Temple and Schur bounds for Fe₄ as a sulfide-bridged cubane

Sites 1, 2, 4 are Fe²⁺ (s = 2); site 3 is Fe³⁺ (s = 5/2). H = Σ J Sᵢ·Sⱼ over 6 bonds (model values, cm⁻¹):
J = 230 on 1–3
J = 200 on 2–3, 3–4
J = 100 on 1–2, 2–4
J = 70 on 1–4
Bound E(S), the lowest energy of total spin S, and find the ground state's spin.

Bounds are rounded outwards (lower ones down, upper ones up), and the squared elements w and the terms of Schur's sum are rounded up. Errors and differences come from the printed numbers.

With S(…) summing spins, H is H₀ = 70 S₁·S₄ + 100 S(1,4)·S₂ + 200 S(1,2,4)·S₃ plus V = 30 S₁·S₃. If S(1,4) and S(1,2,4) have spins a and b, H₀ has Kambe's levels ε = −15 a(a+1) − 50 b(b+1) + 100 S(S+1) − 1595. Also 30 S₁·S₃ ≥ −30×2×(5/2 + 1) = −210.

By Weyl, a sector's nth level is at least its nth ε − 210; ρ is this bound for n = 2. Its first Kambe state has ⟨H⟩ = η ≥ E, where each bond of V adds J × projection factors × the dot product of the groups it joins. V's squared elements w to other states follow from 6j symbols, and only nonzero ones are listed. Temple gives E ≥ η − Σw/(ρ − η) if η < ρ. The Schur complement gives E ≥ L if L < ρ and Σ w/(ε − 210 − L) ≤ η − L.

S = 5/2, 18 multiplets: (a, b) = (4, 5) at ε = −2520, (3, 5) at −2400, (4, 4) at −2020, (3, 4) at −1900, …
  η = −2520 + 30×(11/30)×(−15) = −2685, and ρ = −2610.
  To (3, 5) at −2400: w = 30²×3/4 = 675
  To (4, 4) at −2020: w = 30²×7/8 = 787.5
  To (3, 4) at −1900: w = 30²×11/8 = 1237.5
  Temple: E ≥ −2685 − 2700/75 ≥ −2721.00.
  Schur: L = −2696.6 works, as 675/86.6 + 787.5/466.6 + 1237.5/586.6 ≤ 7.795 + 1.688 + 2.11 = 11.593 ≤ 11.6.

S = 3/2, 15 multiplets: (a, b) = (4, 4) at ε = −2520, (3, 4) at −2400, (2, 4) at −2310, (4, 3) at −2120, …
  η = −2520 + 30×(17/40)×(−25/2) = −2679.375, and ρ = −2610.
  To (3, 4) at −2400: w = 30²×2475/1792 < 1243.1
  To (4, 3) at −2120: w = 30²×1485/1792 < 745.82
  To (3, 3) at −2000: w = 30²×12375/12544 < 887.88
  Temple: E ≥ −2679.375 − 2876.8/69.375 ≥ −2720.85.
  Schur: L = −2697.45 works, as 1243.1/87.45 + 745.82/367.45 + 887.88/487.45 ≤ 14.215 + 2.0298 + 1.8215 = 18.0663 ≤ 18.075.

Diagonalization certifies −2692.2438 ≤ E(5/2) ≤ −2692.2437. Errors from that upper end, relative to η − E ≈ −2685 + 2692.2437 = 7.2437, with Schur and Ritz keeping the lowest Kambe states exactly:
  Weyl: ≥ −2730 (521%)
  Temple: ≥ −2721.00 (397%)
  1 state: ≥ −2696.6 (60%), ≤ −2685 (100%)
  2 states: ≥ −2692.86 (8.5%), ≤ −2689.37 (40%)
  3 states: ≥ −2692.47 (3.1%), ≤ −2690.82 (20%)
  5 states: ≥ −2692.2477 (0.055%), ≤ −2692.221 (0.31%)
  9 states: ≥ −2692.2438 (<0.01%), ≤ −2692.2436 (<0.01%)
Second-order perturbation theory, −2685 − 675/120 − 787.5/500 − 1237.5/620 ≈ −2694.20, is too low by 27% of η − E.

For other spins Weyl gives E(1/2) ≥ −2630 from (4, 3), E(7/2) ≥ −2630 from (4, 6), E(9/2) ≥ −1730 from (4, 6), and no less for the rest. That leaves S = 3/2 and 5/2 open. With every sector diagonalized, E(5/2) ≤ −2692.2437 and any other spin has E ≥ −2689.915, so 5/2 is lowest, by at least 2.3287 cm⁻¹.